Random springs in a harmonic zincblende lattice: the zero-point energy

Atoms of mass 1 (A) and 2 (B) on an infinite zincblende lattice of A and B atoms move in three dimensions. A spring along the unit vector d costs ½K(d·(x_i − x_j))², with K = 2 to first neighbours (2 springs per atom) and K = 1 to second neighbours (6 springs per atom). Independently, with probability 1/4, each spring has its stiffness multiplied by 4.
Bound the quantum ground-state energy per atom, e, with ħ = 1.

Bounds and ranges, including those in percent, are rounded outwards (lower ends down, upper ends up). Gaps and other percentages come from the printed bounds.

Let ξ = 1 or 4 be the factor on a spring's stiffness, so that ξ_k = ⟨ξᵏ⟩ = 7/4, 19/4, 67/4, 259/4. With D the force-constant matrix in mass-weighted coordinates, e = ½ tr √D per atom. This is 3.1937 to 3.1947 if every ξ = 1, and 6.3875 to 6.3893 if every ξ = 4. It is jointly concave in the ξ's and, as a trace norm, jointly convex in their square roots. By Jensen's inequality, the uniform crystal with ξ = 7/4 gives e ≤ 4.227, and that with ξ = 25/16 = ⟨√ξ⟩² gives e ≥ 3.992. The latter is also the energy of two pure domains, up to rounding.

At most μ₀ = 3 modes per atom can have ω > 0. The moments μ_k = tr Dᵏ per atom are sums over closed walks on the springs. Staying on one has the weight K(1/m_i + 1/m_j), and stepping to another at the same atom ±K/m times the cosine of their angle. Using one spring j times brings a factor ξ_j:
μ₁ = 15ξ₁ = 105/4
μ₂ = 33ξ₂ + (395/6)ξ₁² = 34403/96
μ₃ = 81ξ₃ + (879/2)ξ₁ξ₂ + (1807/8)ξ₁³ = 3184969/512
μ₄ = 213ξ₄ + 1418ξ₁ξ₃ + (302899/432)ξ₂² + (702965/216)ξ₁²ξ₂ + (437317/864)ξ₁⁴ ≈ 123266.2

Now 2e sums ω over the modes, and μ_k sums ω²ᵏ. By Hölder's inequality, e ≤ ½√(μ₀μ₁) ≤ 4.438 and e ≥ ½√(μ₁³/μ₂) ≥ 3.552. Polynomials that are nonnegative for ω ≥ 0 and have no odd power beyond ω, summed over the modes, do better:
(ω − 2)²(ω − 4)²(ω² + 12ω + 44) = ω⁶ − 48ω⁴ + 1200ω² − 3456ω + 2816 ≥ 0, so 6912e ≤ 2816μ₀ + 1200μ₁ − 48μ₂ + μ₃, or e ≤ 4.191.
ω(ω − 3)²(ω − 5)²(79ω³ + 1264ω² + 7201ω + 15360) = 79ω⁸ − 5597ω⁶ + 145549ω⁴ − 2066175ω² + 3456000ω ≥ 0, so 6912000e ≥ 2066175μ₁ − 145549μ₂ + 5597μ₃ − 79μ₄, or e ≥ 3.928.

Such polynomials with n double roots need the moments up to μ_2n, and the best roots are Gauss nodes. The moments are exact, from an expansion in the fluctuations of ξ with the listed number of terms.
n | μ_2n/μ_(2n−1) | terms | e ≥ | e ≤ | gap/upper bound | seconds from n − 1 to n
2 | 19.8 | 12570 | 3.956 | 4.177 | 5.3% | 0.05
3 | 22.6 | 321342 | 4.052 | 4.140 | 2.1% | 1
In all, 4.052 ≤ e ≤ 4.140.

The random mixture lies 1.4% to 3.8% above two pure domains. At other probabilities, with n = 3:
probability | μ₁ | μ₂ | e ≥ | e ≤ | excess over domains
0.1 | 19.5 | 23251/120 | 3.513 | 3.592 | at most 2.3%
0.5 | 37.5 | 16607/24 | 4.894 | 4.974 | 2.1% to 3.9%
0.75 | 48.75 | 105563/96 | 5.657 | 5.722 | 1.1% to 2.4%
0.9 | 55.5 | 1379.8 | 6.080 | 6.136 | 0.1% to 1.2%